NH₃⁹⁺ as a trapezoid: a lower bound from the local energy of a combination of Slater functions

An electron moves around these fixed nuclei, with positions (x, y, z) in bohr:
  1: charge 7 at (−0.002, 0.002, 0)
  2: charge 1 at (−0.002, −0.358, 0)
  3: charge 1 at (0.311, 0.182, 0)
  4: charge 1 at (0.311, −0.538, 0)
E is the ground-state energy. In atomic units, without the constant repulsion between the nuclei, H = −∇²/2 + V, where V is the sum over the nuclei of −(charge)/(distance from the nucleus). Write Δ for ∇².
A variational calculation with many Gaussians gives E ≈ −31.609 (computed). The task is to prove a lower bound without a basis set.

Terms that are alike share a coefficient, and are written as sums:
  Σ is over all the nuclei
  Σ_A is over nucleus 1
  Σ_B is over nucleus 2
  Σ_D is over nucleus 4
  Σ_K is over the pair (1, 2), 0.36 apart
  Σ_L is over the pair (1, 3), 0.36 apart
  Σ_M is over the pair (2, 4), 0.36 apart
  Σ_N is over the pair (3, 4), 0.72 apart
Inside a sum, a is the electron's distance from the first nucleus and b from the second. So |∇a| = 1 and Δa = 2/a, and c = ∇a·∇b is the cosine of the angle between the directions to the two nuclei. Also r² = x² + y² + z².

For a positive function P, which may have cusps but no kink across a surface, the local energy of φ = P is
  W = Hφ/φ = V − ΔP/(2P).
For any state ψ, integration by parts gives ⟨ψ|H − W|ψ⟩ = ∫|∇ψ − ψ∇φ/φ|²/2 ≥ 0, so E ≥ inf W (Barta's inequality). If P is a linear combination of fixed functions, W ≥ a given bound is one linear constraint on the coefficients for each point, so the best bound comes from linear programs, and needs no integrals. Only a few constraints are active. Adding a multiple of f to P changes W at the rate ((V − W)f − Δf/2)/P. The sum of these rates, weighted by the active constraints' Lagrange multipliers, is the rate at which the best bound starts to change, so it gives the coefficient's sign. The exception is an f that outgrows P far away, as a negative coefficient would then make P negative. Limits are for ε → 0⁺. Where W diverges, the constraint is that its leading coefficient is not negative, and the rates are those of that coefficient. The rates use the printed coefficients. Multipliers and optimized values are only computed. The multipliers add up to 1, apart from those where W diverges, and negligible ones are left out. “Proved” means that P > 0 and W ≥ the bound were verified for all configurations by interval arithmetic on boxes, with 1/r as a coordinate far away, and with each pole bounded through its coefficient. Proved bounds are rounded down, and the gaps and their percentages come from the bounds and E as printed.

Far away, W tends to −k²/2 if P falls off as exp(−kr), so the bound can only approach E if k ≤ √(−2E) ≈ 7.95. Start with equal orbitals on all the nuclei, P = Σ(exp(−7a)). At a nucleus, W has a pole with coefficient 7/P minus the charge. For one nucleus of each kind:
  nucleus 1: P ≈ 1.173, coefficient −1.032
  nucleus 2: P ≈ 1.173, coefficient 4.968
  nucleus 3: P ≈ 1.099, coefficient 5.369
  nucleus 4: P ≈ 1.099, coefficient 5.369
A negative pole leaves W unbounded below, so this gives no bound.

Each new term comes from a scan of simple ones, with exponents and constants sized from the variational calculation. Every candidate in turn is added, with all the coefficients roughly optimized, and is set aside if that fails or makes them very large. One of the rest is picked by how close its bound comes to the computed E, with a penalty for a long formula. The other candidates shown are sampled afterwards, favouring those that gain, but leaving out any that beat it or nearly tie. Pairs of the candidates shown are tried too, though some may be skipped. A pair is kept only if it looks clearly better than those tried that include the term picked and have no tiny coefficient. The search also tries dropping a term that it added earlier. These tries are reported only when they are adopted.

Round 1. About 150 candidates are tried for a term βf, including these:
  f = Σ_A(exp(−10a)), Δf = Σ_A((100 − 20/a) exp(−10a)).
  f = exp(−10√(0.1 + r²)), Δf = (100r²/(0.1 + r²) + 10r²/((0.1 + r²)√(0.1 + r²)) − 30/√(0.1 + r²)) exp(−10√(0.1 + r²)).
  f = z² exp(−10√(0.1 + r²)), Δf = (2 + 100r²z²/(0.1 + r²) + 10r²z²/((0.1 + r²)√(0.1 + r²)) − 70z²/√(0.1 + r²)) exp(−10√(0.1 + r²)).
  f = z² exp(−10√(0.03 + r²)), Δf = (2 + 100r²z²/(0.03 + r²) + 10r²z²/((0.03 + r²)√(0.03 + r²)) − 70z²/√(0.03 + r²)) exp(−10√(0.03 + r²)).
With all the coefficients optimized again:
  f | best β | bound
  Σ_A(exp(−10a)) | 2.2 | −42
  exp(−10√(0.1 + r²)) | −4.1 | −51
  z² exp(−10√(0.1 + r²)) | no bound
  z² exp(−10√(0.03 + r²)) | no bound
Keep Σ_A(exp(−10a)), so that P = Σ(exp(−7a)) + β Σ_A(exp(−10a)).
With β = 2, E ≥ −41.7 is proved, which leaves a gap of 10 to the computed E.
At the optimum, the active constraint is:
  (1) (0.13, −0.11, 0), 0.17 from nucleus 1: multiplier 1

Round 2. About 150 candidates are tried for a term γf, including these:
  f = Σ_L(a exp(−7b)), Δf = Σ_L((2/a − 14a/b + 49a − 14c) exp(−7b)). It outgrows P far away, so γ ≥ 0.
  f = Σ_M((b² − a²) exp(−10b)), Δf = Σ_M((20a²/b − 60b − 100a² + 40ac + 100b²) exp(−10b)).
  f = Σ_N((a − b)² exp(−3.5a − 3.5b)), Δf = Σ_N((4(a − b)/a − 7(a − b)²/a − 4(a − b)/b − 7(a − b)²/b + 4(1 − c) + 24.5(1 + c)(a − b)²) exp(−3.5a − 3.5b)).
  f = Σ_K(exp(−1.4a − 5.6b)), Δf = Σ_K((−2.8/a − 11.2/b + 1.96(17 + 8c)) exp(−1.4a − 5.6b)).
  f = exp(−10√(0.1 + r²)).
  f = Σ_L(ab exp(−5a − 5b)), Δf = Σ_L((2a/b + 2b/a − 10a(2 + c) − 10b(2 + c) + 2c + 50ab(1 + c)) exp(−5a − 5b)).
With all the coefficients optimized again:
  f | rate at (1) | best γ | bound
  Σ_L(a exp(−7b)) | −0.66 | no gain (meaning under about 1% of what is left to gain)
  Σ_M((b² − a²) exp(−10b)) | 0.0087 | no gain
  Σ_N((a − b)² exp(−3.5a − 3.5b)) | −0.19 | −11 | −40.1
  Σ_K(exp(−1.4a − 5.6b)) | 0.99 | 0.77 | −41.4
  exp(−10√(0.1 + r²)) | 0.60 | 19 | −36.1
  Σ_L(ab exp(−5a − 5b)) | 0.063 | 96 | −39.8
Keep exp(−10√(0.1 + r²)), so that P = Σ(exp(−7a)) + β Σ_A(exp(−10a)) + γ exp(−10√(0.1 + r²)).
With γ = 20 and β = 3.7, E ≥ −36.2 is proved, which leaves a gap of 4.6.
At the optimum, the active constraints are:
  (1) (0.04, −0.1, 0), 0.11 from nucleus 1: multiplier 0.53
  (2) (−0.57, 0.31, 0), 0.65 from nucleus 1: multiplier 0.47

Round 3. About 150 candidates are tried for a term δf, including these:
  f = Σ_L(exp(−7a)/(0.5 + b)), Δf = Σ_L((−14/(a(0.5 + b)) + 49/(0.5 + b) − 2/(b(0.5 + b)²) + 14c/(0.5 + b)² + 2/(0.5 + b)³) exp(−7a)).
  f = Σ_L(exp(−3.5a − 3.5b)), Δf = Σ_L((−7/a − 7/b + 24.5(1 + c)) exp(−3.5a − 3.5b)).
  f = Σ_A(a² exp(−10a)), Δf = Σ_A((6 − 60a + 100a²) exp(−10a)).
  f = Σ_A(exp(−7a)), Δf = Σ_A((49 − 14/a) exp(−7a)).
With all the coefficients optimized again:
  f | rates at (1), (2) | weighted sum | best δ | bound
  Σ_L(exp(−7a)/(0.5 + b)) | 0.34, 0.89 | 0.60 | 4.0 | −35.4
  Σ_L(exp(−3.5a − 3.5b)) | −0.795, 1.01 | 0.053 | no gain
  Σ_A(a² exp(−10a)) | −0.092, 0.21 | 0.050 | 35 | −35.6
  Σ_A(exp(−7a)) | 0.57, 2.6 | 1.5 | 9.8 | −34.1
Keep Σ_A(exp(−7a)), so that P = Σ(exp(−7a)) + β Σ_A(exp(−10a)) + γ exp(−10√(0.1 + r²)) + δ Σ_A(exp(−7a)).
With δ = 10, γ = 40 and β = 5.5, E ≥ −34.2 is proved, which leaves a gap of 2.6.
At the optimum, the active constraints are:
  (1) (0.05, −0.21, 0), 0.16 from nucleus 2: multiplier 0.75
  (2) (0.04, −0.05, 0), 0.067 from nucleus 1: multiplier 0.25

Round 4. So far k = 7. Try other values in P = Σ(exp(−ka)) + β Σ_A(exp(−10a)) + γ exp(−10√(0.1 + r²)) + δ Σ_A(exp(−ka)), optimizing the coefficients for each:
  k = 5.7: −34.15
  k = 6.3: −34.14
  k = 6.9: −34.12
  k = 7: −34.13
  k = 7.4: set aside (meaning that the optimization failed, or made a coefficient far larger)
  k = 7.9: set aside
Keep k = 6.9, so that P = Σ(exp(−6.9a)) + β Σ_A(exp(−10a)) + γ exp(−10√(0.1 + r²)) + δ Σ_A(exp(−6.9a)).
With δ = 9, γ = 40 and β = 6.1, E ≥ −34.2 is proved, which leaves a gap of 2.6.
At the optimum, the active constraints are:
  (1) (0.21, −0.24, 0), 0.24 from nucleus 2: multiplier 0.7
  (2) (0.04, −0.06, 0), 0.075 from nucleus 1: multiplier 0.3

Round 5. About 150 candidates are tried for a term ηf, including these:
  f = z² exp(−10√(0.03 + r²)).
  f = Σ_K((a² − b²) exp(−10a)), Δf = Σ_K((−60a + 20b²/a + 100a² − 100b² + 40bc) exp(−10a)).
  f = Σ_B(a exp(−6.9a)), Δf = Σ_B((2/a − 27.6 + 47.61a) exp(−6.9a)). It outgrows P far away, so η ≥ 0.
  f = Σ_K(b exp(−6.9a)), Δf = Σ_K((2/b − 13.8b/a + 47.61b − 13.8c) exp(−6.9a)). It outgrows P far away, so η ≥ 0.
  f = y exp(−10√(0.1 + r²)), Δf = (100r²y/(0.1 + r²) + 10r²y/((0.1 + r²)√(0.1 + r²)) − 50y/√(0.1 + r²)) exp(−10√(0.1 + r²)).
With all the coefficients optimized again:
  f | rates at (1), (2) | weighted sum | best η | bound
  z² exp(−10√(0.03 + r²)) | −0.012, −0.014 | −0.013 | −46 | −33.67
  Σ_K((a² − b²) exp(−10a)) | 0.088, 0.20 | 0.12 | 2.6 | −33.97
  Σ_B(a exp(−6.9a)) | 0.40, −0.20 | 0.22 | 4.1 | −33.88
  Σ_K(b exp(−6.9a)) | −0.13, −0.45 | −0.23 | no gain
  y exp(−10√(0.1 + r²)) | −0.035, −0.0015 | −0.025 | −20 | −33.74
Keep z² exp(−10√(0.03 + r²)), so that P = Σ(exp(−6.9a)) + β Σ_A(exp(−10a)) + γ exp(−10√(0.1 + r²)) + δ Σ_A(exp(−6.9a)) + ηz² exp(−10√(0.03 + r²)).
With η = −50, δ = 13.3, γ = 30 and β = 4.5, E ≥ −33.7 is proved, which leaves a gap of 2.1.
At the optimum, the active constraints are:
  (1) (0.04, −0.21, 0), 0.15 from nucleus 2: multiplier 0.6
  (2) (0.04, −0.04, 0), 0.059 from nucleus 1: multiplier 0.21
  (3) (0.07, −0.08, 0.36), 0.38 from nucleus 1: multiplier 0.19

Round 6. About 150 candidates are tried for a term ζf, including these:
  f = Σ_B(a exp(−20a)), Δf = Σ_B((2/a − 80 + 400a) exp(−20a)).
  f = Σ_B(a exp(−10a)), Δf = Σ_B((2/a − 40 + 100a) exp(−10a)).
  f = Σ_K(exp(−5a − 5b)), Δf = Σ_K((−10/a − 10/b + 50 + 50c) exp(−5a − 5b)).
  f = Σ_K((b − a) exp(−6.9b)), Δf = Σ_K((−2/a + 2/b − 13.8(b − a)/b + 13.8(c − 1) + 47.61(b − a)) exp(−6.9b)).
With all the coefficients optimized again:
  f | rates at (1), (2), (3) | weighted sum | best ζ | bound
  Σ_B(a exp(−20a)) | 0.012, −0.0069, −0.0036 | 0.0051 | 4.1 | −33.65
  Σ_B(a exp(−10a)) | 0.19, −0.086, −0.0066 | 0.095 | 3.8 | −33.39
  Σ_K(exp(−5a − 5b)) | 1.4, −0.022, −0.085 | 0.82 | 0.69 | −33.26
  Σ_K((b − a) exp(−6.9b)) | 0.75, 0.0016, 0.090 | 0.47 | 1.3 | −33.18
Keep Σ_K((b − a) exp(−6.9b)), so that P = Σ(exp(−6.9a)) + β Σ_A(exp(−10a)) + γ exp(−10√(0.1 + r²)) + δ Σ_A(exp(−6.9a)) + ηz² exp(−10√(0.03 + r²)) + ζ Σ_K((b − a) exp(−6.9b)).
With ζ = 1.3, η = −50, δ = 16, γ = 20 and β = 3.6, E ≥ −33.22 is proved, which leaves a gap of 1.6.
At the optimum, the active constraints are:
  (1) (0.2, 0.08, 0), 0.15 from nucleus 3: multiplier 0.47
  (2) (0.05, −0.04, 0), 0.067 from nucleus 1: multiplier 0.29
  (3) (0.08, −0.07, 0.32), 0.34 from nucleus 1: multiplier 0.21
  (4) (0.08, −0.24, 0), 0.14 from nucleus 2: multiplier 0.03
  (5) (ε − 0.002, −0.358, 0), on nucleus 2: the coefficient of 1/ε in W, multiplier 0.023

Round 7. About 150 candidates are tried for a term κf, including these:
  f = x exp(−6.9√(0.03 + r²))/(0.03 + r²), Δf = (−34.5x/((0.03 + r²)√(0.03 + r²)) − 10x/(0.03 + r²)² + 47.61r²x/(0.03 + r²)² + 34.5r²x/((0.03 + r²)²√(0.03 + r²)) + 8r²x/(0.03 + r²)³) exp(−6.9√(0.03 + r²)).
  f = Σ_M(b² exp(−6.9a)), Δf = Σ_M((6 − 13.8b²/a + 47.61b² − 27.6bc) exp(−6.9a)). It outgrows P far away, so κ ≥ 0.
  f = Σ_D(exp(−6.9a)/(0.5 + a)), Δf = Σ_D((−13.8/(a(0.5 + a)) + 47.61/(0.5 + a) − 2/(a(0.5 + a)²) + 13.8/(0.5 + a)² + 2/(0.5 + a)³) exp(−6.9a)).
  f = x exp(−6.9√(0.1 + r²))/(0.1 + r²), Δf = (−34.5x/((0.1 + r²)√(0.1 + r²)) − 10x/(0.1 + r²)² + 47.61r²x/(0.1 + r²)² + 34.5r²x/((0.1 + r²)²√(0.1 + r²)) + 8r²x/(0.1 + r²)³) exp(−6.9√(0.1 + r²)).
  f = Σ_L((a + b) exp(−3.45a − 3.45b)), Δf = Σ_L((2/a − 6.9(a + b)/a + 2/b − 6.9(a + b)/b − 13.8(1 + c) + 23.805(1 + c)(a + b)) exp(−3.45a − 3.45b)). It outgrows P far away, so κ ≥ 0.
With all the coefficients optimized again:
  f | rates at (1), (2), (3), (4), (5) | weighted sum | best κ | bound
  x exp(−6.9√(0.03 + r²))/(0.03 + r²) | 2.6, 4.0, 0.20, 0.52, 0.00036 | 2.4 | 0.11 | −32.98
  Σ_M(b² exp(−6.9a)) | −0.024, −0.18, 0.081, 0.11, 0.33 | −0.036 | no gain
  Σ_D(exp(−6.9a)/(0.5 + a)) | −0.064, −0.14, −0.078, −0.38, −0.043 | −0.099 | −0.35 | −33.15
  x exp(−6.9√(0.1 + r²))/(0.1 + r²) | 0.75, 0.067, 0.19, 0.24, 0.00014 | 0.42 | 1.6 | −32.92
  Σ_L((a + b) exp(−3.45a − 3.45b)) | −0.016, −0.42, 0.31, 0.033, −0.015 | −0.064 | no gain
Keep x exp(−6.9√(0.1 + r²))/(0.1 + r²), so that P = Σ(exp(−6.9a)) + β Σ_A(exp(−10a)) + γ exp(−10√(0.1 + r²)) + δ Σ_A(exp(−6.9a)) + ηz² exp(−10√(0.03 + r²)) + ζ Σ_K((b − a) exp(−6.9b)) + κx exp(−6.9√(0.1 + r²))/(0.1 + r²).
With κ = 1.6, ζ = 1.4, η = −30, δ = 11.6, γ = 27 and β = 5.3, E ≥ −32.95 is proved, which leaves a gap of 1.3.
At the optimum, the active constraints are:
  (1) (0.02, −0.09, 0), 0.095 from nucleus 1: multiplier 0.48
  (2) (−0.01, −0.19, 0), 0.17 from nucleus 2: multiplier 0.32
  (3) (−0.02, −0.08, 0.33), 0.34 from nucleus 1: multiplier 0.2
  (4) (ε − 0.002, −0.358, 0), on nucleus 2: the coefficient of 1/ε in W, multiplier 0.23

Round 8. About 150 candidates are tried for a term νf, including these:
  f = Σ_L(a exp(−6.9b)), Δf = Σ_L((2/a − 13.8a/b + 47.61a − 13.8c) exp(−6.9b)). It outgrows P far away, so ν ≥ 0.
  f = Σ_K((b² − a²) exp(−20b)), Δf = Σ_K((40a²/b − 120b − 400a² + 80ac + 400b²) exp(−20b)).
  f = Σ_B(exp(−6.9a)), Δf = Σ_B((47.61 − 13.8/a) exp(−6.9a)).
  f = Σ_K(exp(−3.45a − 3.45b)), Δf = Σ_K((−6.9/a − 6.9/b + 23.805(1 + c)) exp(−3.45a − 3.45b)).
  f = Σ_K(exp(−5.52a − 1.38b)), Δf = Σ_K((−11.04/a − 2.76/b + 1.9044(17 + 8c)) exp(−5.52a − 1.38b)).
  f = y² exp(−6.9√(0.03 + r²))/(0.03 + r²), Δf = (2/(0.03 + r²) − 48.3y²/((0.03 + r²)√(0.03 + r²)) − 14y²/(0.03 + r²)² + 47.61r²y²/(0.03 + r²)² + 34.5r²y²/((0.03 + r²)²√(0.03 + r²)) + 8r²y²/(0.03 + r²)³) exp(−6.9√(0.03 + r²)).
  f = Σ_N(exp(−5a − 5b)), Δf = Σ_N((−10/a − 10/b + 50 + 50c) exp(−5a − 5b)).
With all the coefficients optimized again:
  f | rates at (1), (2), (3), (4) | weighted sum | best ν | bound
  Σ_L(a exp(−6.9b)) | −0.080, −0.028, 0.012, −0.0024 | −0.046 | no gain
  Σ_K((b² − a²) exp(−20b)) | 0.0015, 0.10, −0.00012, −1.2 | −0.24 | −0.85 | −32.86
  Σ_B(exp(−6.9a)) | −0.75, 0.22, −0.036, 2.9 | 0.37 | 0.78 | −32.77
  Σ_K(exp(−3.45a − 3.45b)) | −0.014, 1.4, 0.25, 0.35 | 0.57 | 1.7 | −32.56
  Σ_K(exp(−5.52a − 1.38b)) | 0.22, 0.78, 0.28, 0.026 | 0.42 | 2.2 | −32.49
  y² exp(−6.9√(0.03 + r²))/(0.03 + r²) | 0.46, 1.4, −0.22, −0.026 | 0.62 | 0.51 | −32.76
  Σ_N(exp(−5a − 5b)) | −0.046, −0.023, −0.013, −0.0036 | −0.033 | −1.5 | −32.88
Keep Σ_K(exp(−5.52a − 1.38b)), so that P = Σ(exp(−6.9a)) + β Σ_A(exp(−10a)) + γ exp(−10√(0.1 + r²)) + δ Σ_A(exp(−6.9a)) + ηz² exp(−10√(0.03 + r²)) + ζ Σ_K((b − a) exp(−6.9b)) + κx exp(−6.9√(0.1 + r²))/(0.1 + r²) + ν Σ_K(exp(−5.52a − 1.38b)).
With ν = 2, κ = 2.6, ζ = 1.3, η = −30, δ = 15, γ = 30 and β = 6.94, E ≥ −32.52 is proved, which leaves a gap of 0.91.

In all, P = Σ(exp(−6.9a)) + 6.94 Σ_A(exp(−10a)) + 30 exp(−10√(0.1 + r²)) + 15 Σ_A(exp(−6.9a)) − 30z² exp(−10√(0.03 + r²)) + 1.3 Σ_K((b − a) exp(−6.9b)) + 2.6x exp(−6.9√(0.1 + r²))/(0.1 + r²) + 2 Σ_K(exp(−5.52a − 1.38b))
gives E ≥ −32.52. The gap is 2.9% of the binding energy, −E.